Bose–Bose mixture on the two-sublattice square lattice at filling 1/2 + 1/4

Each site of the infinite two-sublattice square lattice (A and B sites alternate as on a chessboard) holds any number of bosons a and b, with n = n_a + n_b. An A site (1/2 of all) has 4 neighbours, and a B site has 4 neighbours.
H = −Σ_⟨ij⟩ K_ij + Σ u_i, with K_ij = a_i†a_j + ¼b_i†b_j + h.c. and u = 2n_a(n_a − 1) + 2n_b(n_b − 1) − 2n_a n_b, to which B sites add n.
Bound e, the lowest energy per site at mean density ⟨n_a⟩ = 1/2 and ⟨n_b⟩ = 1/4.

Bounds and percentage ranges are rounded outwards (lower ends down, upper ends up). Gaps and other percentages come from the printed numbers.

Anderson's bound writes H as a sum of overlapping cluster Hamiltonians h, each at least its lowest level. A chemical potential handles the density: replacing u by v = u + 2.79n_a + 1.78n_b shifts e by 1.84. Each h conserves N = Σ n, so small N can be diagonalized (levels at or near the minimum are rounded down, to certified floors). For the tail of large N, h is bounded by a sum of one-site floors, since K_ij ≤ κ_i + κ_j with κ = n_a + ¼n_b, and minimizing over the composition gives u ≥ ½n² − 2n before the shift on B. Of the coefficients of n_a and n_b, the lower is used for n.
A bond, from A to B, has h = −K₁₂ + ¼v₁ + ¼v₂. On |0, ab⟩, |b, a⟩, |a, b⟩, |ab, 0⟩ it is [1.1425, −1/4, −1, 0; −1/4, 1.3925, 0, −1; −1, 0, 1.3925, −1/4; 0, −1, −1/4, 0.6425]. For N = 0…6 the lowest levels, with their (N_a, N_b), are 0, −0.1853 (1, 0), −0.1849 (1, 1), −0.1858 (2, 1), −0.026 (2, 2), 0.205 (3, 2), 0.622 (3, 3), and none is below 1.086 from there to N = 10. For whole n the floor is 0.125n² − 0.8025n ≥ 0.6n − 3.915 on A and 0.125n² − 0.5525n ≥ 0.6n − 2.6375 on B, so h ≥ 0.6N − 6.5525, which is at least 0.0475 from N = 11 on. So e ≥ −1.84 + 2 × (−0.1858) ≥ −2.212.

Trial states bound e from above. The best Gutzwiller product of one-site states that was found has probabilities P(0), P(1), … ≈ 0.364, 0.358, 0.224, 0.050, 0.004, <0.001, … with |⟨a⟩| = 0.73 and |⟨b⟩| = 0.53 on A, and 0.577, 0.331, 0.080, 0.011, 0.001, <0.001, … with |⟨a⟩| = 0.63 and |⟨b⟩| = 0.32 on B. From its unrounded amplitudes, on-site energy 0.176 and hopping −2.015 give e ≤ −1.839. Products of clusters of 2 sites, holding 1/4 of the bonds, give −1.846.

In the table, a cluster's bonds first have equal weights within a class, each with its share of its ends. Then each u, n_a, n_b and bond gets its own weight. The chemical potential is optimized for every entry. Sectors up to the listed N are certified one by one, on symmetric states, which hold the lowest level by Perron–Frobenius. Gaps from the reweighted bounds to −1.846 are relative to T = 2.01, the size of the hopping energy in the cluster product.
clusters | sites | N ≤ | states in the largest sector | e ≥ (equal) | e ≥ (reweighted) | gap | seconds
bonds | 2 | 18 | 100 | −2.211 | −2.211 | 18% | 0.8
pairs of adjacent bonds | 3, 3 | 17 | 1250 | −2.090 | −2.073 | 11% | 9

Once averaged over the lattice's symmetries, a state has the same ⟨n⟩, ⟨u⟩ and ⟨K⟩ throughout each class, and reweighting exploits that. The optimum of the equally weighted pairs of adjacent bonds has these uncertified averages:
part | averages | its best share of the class's u or K
α: 1 A site of degree 2 | ⟨n⟩ = 1.45, ⟨u⟩ = −0.74 | <0.01
β: 2 B sites of degree 1 | ⟨n⟩ = 0.67, ⟨u⟩ = 0.61 | <0.01
2 bonds α–β | ⟨K⟩ = 1.36 | <0.01
γ: 1 B site of degree 2 | ⟨n⟩ = 0.35, ⟨u⟩ = 0.33 | 1.00
δ: 2 A sites of degree 1 | ⟨n⟩ = 0.53, ⟨u⟩ = −0.15 | 1.00
2 bonds γ–δ | ⟨K⟩ = 0.74 | 1.00
After reweighting, and leaving out any cluster whose bonds get almost no weight, ⟨u⟩ = −0.45 on A sites, ⟨u⟩ = 0.49 on B sites and ⟨K⟩ = 1.04 on bonds. Leaving the weights of n, of u or of the bonds unoptimized gives −2.084, −2.083 or −2.083. With all weights free, also making equivalent sites agree on every P(n) up to n = 4 adds nothing visible. Thus −2.073 ≤ e ≤ −1.846, and the Gutzwiller bound is too high by 0.34% to 12% of T.

With the hopping scaled by s, using reweighted bonds:
s | e ≥ | Gutzwiller e ≤
1/4 | −0.738 | −0.577
1/2 | −1.175 | −0.911
3/4 | −1.679 | −1.350
5/4 | −2.755 | −2.352
3/2 | −3.305 | −2.879
2 | −4.415 | −3.956
As e is concave in s, the true hopping energy at s = 1 is at least (−4.415 + 1.846)/1 = −2.569 and at most (−1.846 + 0.738)/0.75 < −1.477.